Eight spin-polarized electrons on Haldane's sphere at 2l = 14 with Coulomb repulsion in the n = 1 level

N = 8 spin-polarized electrons share the 15 orbitals of one Landau level on a sphere, a finite shell with l = 7. That is one flux quantum above the value 2l = 2 N − 3 of the Moore–Read ν = 1/2 state. With n_m the number of pairs of angular momentum 2l − m (m odd), and Haldane's pseudopotentials V_m as coefficients,
H = 0.5029 n₁ + 0.4034 n₃ + 0.3086 n₅ + 0.2685 n₇ + 0.2468 n₉ + 0.2346 n₁₁ + 0.2286 n₁₃.
These are the rounded values for 1/r (in units of e²/εℓ) in the n = 1 Landau level, with r the chord in magnetic lengths ℓ and radius √6. There is no neutralizing background. Bound the ground-state energy E.

Bounds are rounded outwards (lower ones down, upper ones up), and the certificate's constant down. Gaps come from the printed numbers.

The 7 numbers n_m ≥ 0 sum to 28. Spread evenly over the pair states they give 10.077, the mean energy of all 6,435 states. The occupations 110000011111100 of the L_z orbitals give E ≤ 9.712. An unrestricted determinant (0.1 s) gives E ≤ 9.702. The best vector in 289 occupation states (20 ms) gives E ≤ 9.604. Gaps to the best upper bound are given as shares of the 0.473 gained below that mean.

Minimizing ⟨H⟩ over mean n_m, under conditions that every state obeys, bounds E from below. The rank-k density multipole has the square G_k = 8 + 2 Σ R_k(m) n_m ≥ 0, where the 6j symbol in R_k(m) = 15(−1)^m{7 7 14−m; 7 7 k} makes it a polynomial in x = (14 − m)(15 − m)/112 − 1: R₁ = x, R₂ = (336 x² + 3 x − 112)/221. The seven holes form h_m = n_m − (1/15) w_m ≥ 0 pairs in a channel of w_m states, so n₁ ≥ 9/5, n₃ ≥ 23/15, n₅ ≥ 19/15 and so on.
With G₁ alone, the minimum 8.995 has n₁ = 42/23 and n₅ = 602/23, where R₁ ≈ 0.625, −0.196 and G₁ = 0. Dually, with rounded multipliers, every V_m ≥ 0.3550 + 0.2365 R₁, and Σ R_k n_m ≥ −4, so E ≥ 28·0.3550 − 4·0.2365 ≥ 8.994.
With G₁ and G₂ alone, the minimum 9.415 has n₁ ≈ 5.62, n₅ ≈ 18.40 and n₁₃ ≈ 3.97, where R₂ ≈ 0.096, −0.451, 0.946 and G₁ = G₂ = 0. Dually, again with rounded multipliers, every V_m ≥ 0.3726 + 0.1999 R₁ + 0.0551 R₂, so E ≥ 28·0.3726 − 4·0.2550 ≥ 9.412.
With G₁, …, G₅ alone, the minimum 9.444 has n₁ ≈ 6.31, n₃ ≈ 0.0364, n₅ ≈ 14.74 and n₉ ≈ 6.91, where R₅ ≈ −0.424, 0.361, −0.283, 0.410 and G₁ = G₂ = G₅ = 0.
With G₁, …, G₆ alone, the minimum 9.464 has n₁ ≈ 6.28, n₃ ≈ 0.817, n₅ ≈ 12.08, n₇ ≈ 3.28 and n₉ ≈ 5.55, where R₆ ≈ −0.277, 0.043, −0.207, 0.360, −0.177 and G₁ = G₂ = G₅ = G₆ = 0.
Each row gives the bound, and the multipole that its minimum violates most, both from unrounded n_m.
conditions | E ≥ | gap | worst multipole | time
G_k, k ≤ 1 | 8.995 | 129% | G₂ = −15 | <1 ms
G_k, k ≤ 2 | 9.415 | 40% | G₅ = −13 | <1 ms
G_k, k ≤ 3 | 9.415 | 40% | G₅ = −13 | <1 ms
G_k, k ≤ 4 | 9.415 | 40% | G₅ = −13 | <1 ms
G_k, k ≤ 5 | 9.444 | 34% | G₆ = −4.0 | <1 ms
G_k, k ≤ 6 | 9.464 | 30% | G₁₀ = −0.49 | 1 ms
G_k, k ≤ 8 | 9.464 | 30% | G₁₀ = −0.49 | 1 ms
G_k, k ≤ 10 | 9.467 | 29% | all ≥ 0 | 2 ms
all G_k, holes | 9.478 | 27% | all ≥ 0 | 2 ms
Onsager's choice, subtracting the potential's own multipole expansion, gives 8.723 (gap 186%).

A rounded certificate for the full linear program subtracts
0.1038 G₁ + 0.0203 G₂ + 0.0108 G₅ + 0.0065 G₁₀ + 0.0104 h₁₁ + 0.0311 h₁₃
from H, leaving the constant −1.12013 and pair energies ≥ 0.37849. So E ≥ 28·0.37849 − 1.12013 ≥ 9.477. The best trial state's excess of 0.127 over that sits, by unrounded values, in G₅ (33%), G₂ (26%), G₁₀ (19%), h₁₁ (10%) and G₁ (9%), with the other 3% in smaller terms. The unrounded certificate, which isn't printed, proves the stronger 9.478.

For cubic O, O†O + OO† has no three-body part, so it constrains the n_m too. Its positivity for O = a†a†a† (T1: 17 blocks up to 3×3, 30 ms) gives 9.551 (gap 11%). Adding O = a†a†a (T2: 21 blocks up to 7×7, 80 ms) gives 9.560 (gap 9.3%). In all, 9.560 ≤ E ≤ 9.604, with the lower bound from the run with T2, whose own certificate isn't printed.

The mean n_m at each optimum, and the structure factor from all the unrounded n_m (uncertified):
m | x | spread evenly | linear program | + T1, T2 | best trial
1 | 0.63 | 7.20 | 5.98 | 5.76 | 5.51
3 | 0.18 | 6.13 | 1.62 | 3.63 | 4.86
5 | −0.20 | 5.07 | 11.53 | 8.42 | 6.83
7 | −0.50 | 4.00 | 3.70 | 4.98 | 5.75
9 | −0.73 | 2.93 | 4.51 | 3.57 | 3.10
11 | −0.89 | 1.87 | 0.47 | 1.31 | 1.65
13 | −0.98 | 0.80 | 0.20 | 0.32 | 0.30
G_k/8 for k = 1, …, 12, linear program: 0, 0, 1.65, 0.53, 0, 0.13, 1.17, 1.57, 0.31, 0, 0.37, 0.20.
+ T1, T2: 0.00, 0.18, 1.31, 0.51, 0.29, 0.43, 0.90, 0.96, 0.52, 0.30, 0.31, 0.29.
Best trial: 0.01, 0.20, 1.18, 0.51, 0.48, 0.60, 0.75, 0.63, 0.62, 0.45, 0.28, 0.32.

Adding ⟨H⟩ ≤ 9.604 and extremizing each quantity proves that every ground state has 4.65 ≤ ⟨n₁⟩ ≤ 6.36, 3.12 ≤ ⟨n₃⟩ ≤ 6.62, 6.08 ≤ ⟨G₃⟩ ≤ 10.71 and G₁ ≤ 0.476. As L(L + 1) = 56 G₁, its angular momentum is L ≤ 4, out of a possible 28.